Order of two Bloch levels at Γ in a tetragonal lattice with space group P4₂/mbc

A particle in the infinite continuum has H = −∇² + V, with

V = 0.5 C₁ − 0.5 C₂
C₁ = cos 2x cos z − cos 2y cos z
C₂ = sin 2x sin y cos z + sin x sin 2y cos z

The coordinates are the phases bᵢ·r of the cell's reciprocal basis, so ∇² = ∂x² + ∂y² + 0.75∂z², with energies in units of ħ²b₁²/2m. Reciprocal vectors G = (h, j, l) have integer entries, and |G|² = h² + j² + 0.75l².

At Bloch vector k = (0, 0, 0), sector A is even under (x, y, z) → (−x + π, y + π, z) and (x, y, −z), and odd under (−y + π, −x + π, z + π). Sector B is even under (−x + π, y + π, z), and odd under (−y + π, −x + π, z + π) and (x, y, −z). Bound their lowest levels, E_A and E_B, and Δ = E_B − E_A.

Bounds are rounded outwards (lower ones down, upper ones up), and each term in a sum's upper bound is rounded up. Percentages, and bounds on Δ for this V, come from the printed numbers.

Term by term V ≥ −(0.5×2 + 0.5×2) = −2, and subdividing the cell proves V ≥ v = −1.25.

Sector A has symmetrized waves of kinetic energy 0.75, 2.75, 4, …, of which five are needed.

function | kinetic energy t | mean square
f₁ = cos z | 0.75 | 1/2
f₂ = cos 2x − cos 2y | 4 | 1
f₃ = sin 2x sin y + sin x sin 2y | 5 | 1/2
f₄ = cos 2x cos 2z − cos 2y cos 2z | 7 | 1/2
f₅ = sin 2x sin y cos 2z + sin x sin 2y cos 2z | 8 | 1/4

C₁f₁ = (1/2) f₂ + (1/2) f₄
C₂f₁ = (1/2) f₃ + (1/2) f₅
Vf₁ = 0.25 f₂ − 0.25 f₃ + 0.25 f₄ − 0.25 f₅

So f₁ has energy θ = 0.75, and squared couplings (after normalization) w₂ = 0.25²×2 = 0.125, w₃ = 0.25² = 0.0625, w₄ = 0.25² = 0.0625 and w₅ = 0.25²/2 = 0.03125. W = V − v is nonnegative with mean 1.25 in f₁, so Cauchy–Schwarz gives W ≥ |Wf₁⟩⟨Wf₁|/⟨f₁, Wf₁⟩ (Aronszajn). This rank-one term lifts the lowest level of −∇² + v from −0.5 to at least E, for any E between that and the next level, 1.5, at which Σ w/(t + v − E) ≤ 1.25²/(E + 0.5) − 1.25. At E = 0.659 the left side is 0.125/2.091 + 0.0625/3.091 + 0.0625/5.091 + 0.03125/6.091 ≤ 0.0598 + 0.0203 + 0.0123 + 0.0052 = 0.0976 and the right is at least 0.0981, so E_A ≥ 0.659. V averages 0 in f₂, so f₁ + u f₂ has energy (0.75 + u + 8 u²)/(1 + 2 u²), and u = −0.076 gives E_A ≤ 0.712.

Sector B starts at t = 0.75, 2.75, 4.75, …, of which three are needed.

function | t | mean square
g₁ = sin z | 0.75 | 1/2
g₂ = cos 2x sin 2z − cos 2y sin 2z | 7 | 1/2
g₃ = sin 2x sin y sin 2z + sin x sin 2y sin 2z | 8 | 1/4

C₁g₁ = (1/2) g₂
C₂g₁ = (1/2) g₃
Vg₁ = 0.25 g₂ − 0.25 g₃

Here θ = 0.75, and w₂ = 0.25² = 0.0625 and w₃ = 0.25²/2 = 0.03125. Now W has mean 1.25, and E = 0.732 lies between −0.5 and 1.5. The sum is 0.0625/5.018 + 0.03125/6.018 ≤ 0.0125 + 0.0052 = 0.0177, against 1.25²/1.232 − 1.25 ≥ 0.0182, so E_B ≥ 0.732. V averages 0 in g₂, so g₁ + u g₂ has energy (0.75 + 0.5 u + 7 u²)/(1 + u²), and u = −0.04 gives E_B ≤ 0.741.

So far 0.02 ≤ Δ ≤ 0.082, which already puts A lower. Now let P project on a sector's n functions of least kinetic energy, listed above or not. Ritz's upper bound ignores the rest. Schur's lower bound keeps the couplings to them, but lowers V to −1.25 among them. Aronszajn's lowers W = V + 1.25 ≥ 0 to WP(PWP)⁻¹PW, and also bounds the second level, which Temple's inequality needs.

sector | n | Ritz (upper) | Schur | Aronszajn | Temple | (upper − best lower)/splitting | time
A | 1 | 0.750 | 0.652 | 0.659 | 0.374 | 173% | 4 ms
A | 3 | 0.712 | 0.674 | 0.675 | 0.633 | 70% | 4 ms
A | 7 | 0.698 | 0.679 | 0.680 | 0.650 | 34% | 4 ms
A | 17 | 0.68309 | 0.68291 | 0.68292 | 0.68192 | 0.32% | 5 ms
A | 38 | 0.6829337 | 0.6829310 | 0.6829310 | 0.6829060 | 0.0051% | 8 ms
A | 86 | 0.68293122 | 0.68293121 | 0.68293121 | 0.68293118 | 1.9×10⁻⁵% | 19 ms
B | 1 | 0.750 | 0.732 | 0.732 | 0.624 | 34% | 4 ms
B | 3 | 0.750 | 0.732 | 0.732 | 0.702 | 34% | 4 ms
B | 7 | 0.735675 | 0.735632 | 0.735633 | 0.735438 | 0.080% | 4 ms
B | 17 | 0.7356460 | 0.7356364 | 0.7356364 | 0.7355608 | 0.018% | 5 ms
B | 40 | 0.73563705 | 0.73563703 | 0.73563703 | 0.73563689 | 3.8×10⁻⁵% | 7 ms

Hence 0.05270581 ≤ Δ ≤ 0.05270584, and A is lower. Among all the levels at this k (uncertified), E_A is band 2 and E_B is band 3.

First-order perturbation theory gives Δ = 0, missing the splitting. Second order gives 0.75 − 0.125/3.25 − 0.0625/4.25 − 0.0625/6.25 − 0.03125/7.25 ≈ 0.682522 for A, which is provably too low, by about 0.78% of |Δ|. For B it gives 0.75 − 0.0625/6.25 − 0.03125/7.25 ≈ 0.735690, which is provably too high, by about 0.10% of |Δ|.

By Hellmann–Feynman, ⟨C⟩ is a level's slope in that term's amplitude. Every term has mean 0 in f₁ and g₁. The means in the converged states are uncertified, and the last column is proved.

term | mean in state A | in state B | Δ without the term
C₁ | −0.19 | −0.04 | [0.0147, 0.0148]
C₂ | 0.08 | 0.02 | [0.0381, 0.0382]